Bounds from closed walks for the Hubbard model on the square lattice with flux π at n = 1

Spin-½ electrons move on an infinite two-dimensional lattice with sites A and B in each cell. Each cell's bonds, with the far end's cell offset in brackets, are of two types:
  α: A–B, B–A(1,0), with t = 1
  β: A–A(0,1), with t = 1; B–B(0,1), with t = −1
Each site has four bonds.

  H = −Σ_bonds t T_ij + Σ_sites U d_i,

with T_ij = Σ_σ (c†_iσ c_jσ + h.c.), n_i = n_i↑ + n_i↓ and d_i = n_i↑ n_i↓. Here U = 1. There is n = 1 electron per site, and e is the ground-state energy per site. What do closed walks prove about e and ⟨d⟩?

Bounds are rounded outwards (lower ones down, upper ones up). Gaps come from the printed bounds.

The Langer–Mattis bound. The lattice is bipartite, so averaging over particle–hole conjugation makes every ⟨n_iσ⟩ = ½. Then b_iσ = (2n_i,−σ − 1)c_iσ has {b, b†} = 1 and ⟨{c, b†}⟩ = 0, so c and b obey Pauli's principle as two orbitals would. Since d = (c†b + b†c)/4 + n_σ/2, H is quadratic in them apart from U/4 per site, and a level ε of the hopping matrix gives the block [[ε, 0.125], [0.125, 0]] for each spin. Filling the negative levels gives
  e ≥ 0.25 − avg √(ε² + 0.0625),
where avg is the mean over that matrix's spectrum. The Fermi sea in a staggered magnetic field ±Δ has ⟨d_i⟩ = ¼ − m_i², m_i being its staggered shift of ⟨n_i↑⟩. With |U|m² ≥ 2Δm − Δ²/|U|,
  e ≤ 0.25 + Δ² − avg √(ε² + Δ²).

At wave vector k the levels solve ε² − 4 − 2 cos k₁ − 2 cos 2k₂ = 0. Let w count the walks of j steps to each site, weighted by the product of their t. Then Σw², averaged over the start, is M_2j = avg ε^2j.
  From A (and likewise B), by j:
    1: 1 on B(−1,0), A(0,−1), B, A(0,1). Σw² = 4.
    2: 4 on A; 1 on A(−1,0), A(0,−2), A(0,2), A(1,0). Σw² = 20.
    3: 5 on B(−1,0), A(0,−1), B, A(0,1); 1 on B(−2,0), B(−1,−2), A(−1,−1), A(−1,1), B(−1,2), A(0,−3), B(0,−2), B(0,2), A(0,3), A(1,−1), B(1,0), A(1,1). Σw² = 112.
    4: 20 on A; 8 on A(−1,0), A(0,−2), A(0,2), A(1,0); 2 on A(−1,−2), A(−1,2), A(1,−2), A(1,2); 1 on A(−2,0), A(0,−4), A(0,4), A(2,0). Σw² = 676.
    5: 28 on 4 sites; 10 on 8 sites; 9 on 4 sites; 2 on 8 sites; 1 on 12 sites. Σw² = 4304.
    6: 112 on A; 57 on 4 sites; 24 on 4 sites; 12 on 4 sites; 3 on 8 sites; 1 on 4 sites. Σw² = 28496.
So M_2 = 4, M_4 = 20, M_6 = 112, M_8 = 676, M_10 = 4304 and M_12 = 28496.

In x = ε², the square root has negative even derivatives and positive odd ones. So Gauss's quadrature overestimates its mean, and Radau's, with an extra node at x = 0, underestimates it.
  One Gauss node, at M_2: e ≥ 0.25 − √(4 + 0.0625) ≥ −1.7656.
  One Radau node, at M_4/M_2 = 5 with weight M_2²/M_4 = 0.8, and Δ = 0.12: 0.25 + 0.0144 − (0.2) × 0.12 − (0.8)√(5 + 0.0144) gives e ≤ −1.5510.
More nodes are zeros of the orthogonal polynomials P_(j+1) = εP_j − a_j P_(j−1), with a_j = 4, 1, 3, 5/3, 7/3, 57/35. Each sum is of weight × square root, and its bound is certified from unrounded values.
  Gauss, to M_6: x² − 8x + 12 = 0 at 2.00000 and 6.00000; 0.50000 × 1.43614 + 0.50000 × 2.46221 ≈ 1.94918, so e ≥ −1.6992.
  Radau, to M_8, Δ = 0.05: 3x² − 29x + 61 = 0 at 3.09328 and 6.57338; 0.08197 × 0.05000 + 0.58463 × 1.75948 + 0.33340 × 2.56435 ≈ 1.88770, so e ≤ −1.6352.
  Gauss, to M_10: x³ − 12x² + 39x − 28 = 0 at 1.00000, 4.00000 and 7.00000; 0.22222 × 1.03078 + 0.55556 × 2.01556 + 0.22222 × 2.65754 ≈ 1.93938, so e ≥ −1.6894.
  Radau, to M_12, Δ = 0.03: 35x³ − 477x² + 1916x − 2139 = 0 at 1.86049, 4.55231 and 7.21576; 0.04441 × 0.03000 + 0.29949 × 1.36433 + 0.48488 × 2.13383 + 0.17122 × 2.68638 ≈ 1.90455, so e ≤ −1.6536.
Walks of 16 steps give −1.6871 ≤ e ≤ −1.6599, and of 24 steps give −1.6858 ≤ e ≤ −1.6639, and of 32 steps give −1.6856 ≤ e ≤ −1.6651, in <0.1 s. By Radau's rule the lower formula is at most −1.6853.

Anderson's bound instead spreads one cell of H − μN over equivalent terms of an operator h on the sites A00 B00 A01 B01 B02 A11, numbered from 1, and takes its lowest level over all particle numbers. Symmetries may change signs of c, so within a type a hopping on a bond of opposite t counts with a minus sign. Sites are named by position, so B10 is site B of cell (1,0). The best weights, at μ = 0.5, round to
  h = −T_34 − T_46 + T_24 + T_45 + 2 d_4 − n_4.
With 0, 1, 2, … electrons the lowest levels are about 0.00, −2.56, −4.531, −4.531, −4.531, −4.531, −4.531, −4.531, −4.531, −4.531, −4.531, −2.56, 0.00. The proved minimum gives e ≥ [−4.5312 + 0.5 × 2]/2 = −1.7656.
Below, U varies, and the best bounds' gap is relative to |upper bound|.
U | Langer–Mattis | cluster | upper bound | gap
0.25 | −1.8553 | −1.9385 | −1.8523 | 0.16%
0.5 | −1.7964 | −1.8790 | −1.7900 | 0.36%
1 | −1.6856 | −1.7656 | −1.6651 | 1.2%
2 | −1.4899 | −1.5616 | −1.4152 | 5.3%
4 | −1.1846 | −1.2361 | −0.9352 | 27%
The cluster is better in no row. At large U the two formulas tend to −8/|U| and −4/|U|.

Thus, at U = 1, −1.6856 ≤ e ≤ −1.6651. The lower bound comes from walks of 32 steps, by a separate certificate that is not shown. Since e is concave in U with slope ⟨d⟩, the chord to U = 2 gives ⟨d⟩ ≥ (−1.4899 + 1.6651)/1 ≥ 0.175, and that to U = 0 gives ⟨d⟩ ≤ (−1.6651 + 1.9166)/1 ≤ 0.252, no better than the obvious ¼. The bound −1.9166 at U = 0 is from the same Gauss rule. Uncertified, the 32-step lower bound's slope is 0.213, and a mean-field state with about the energy of the upper bound has 0.250.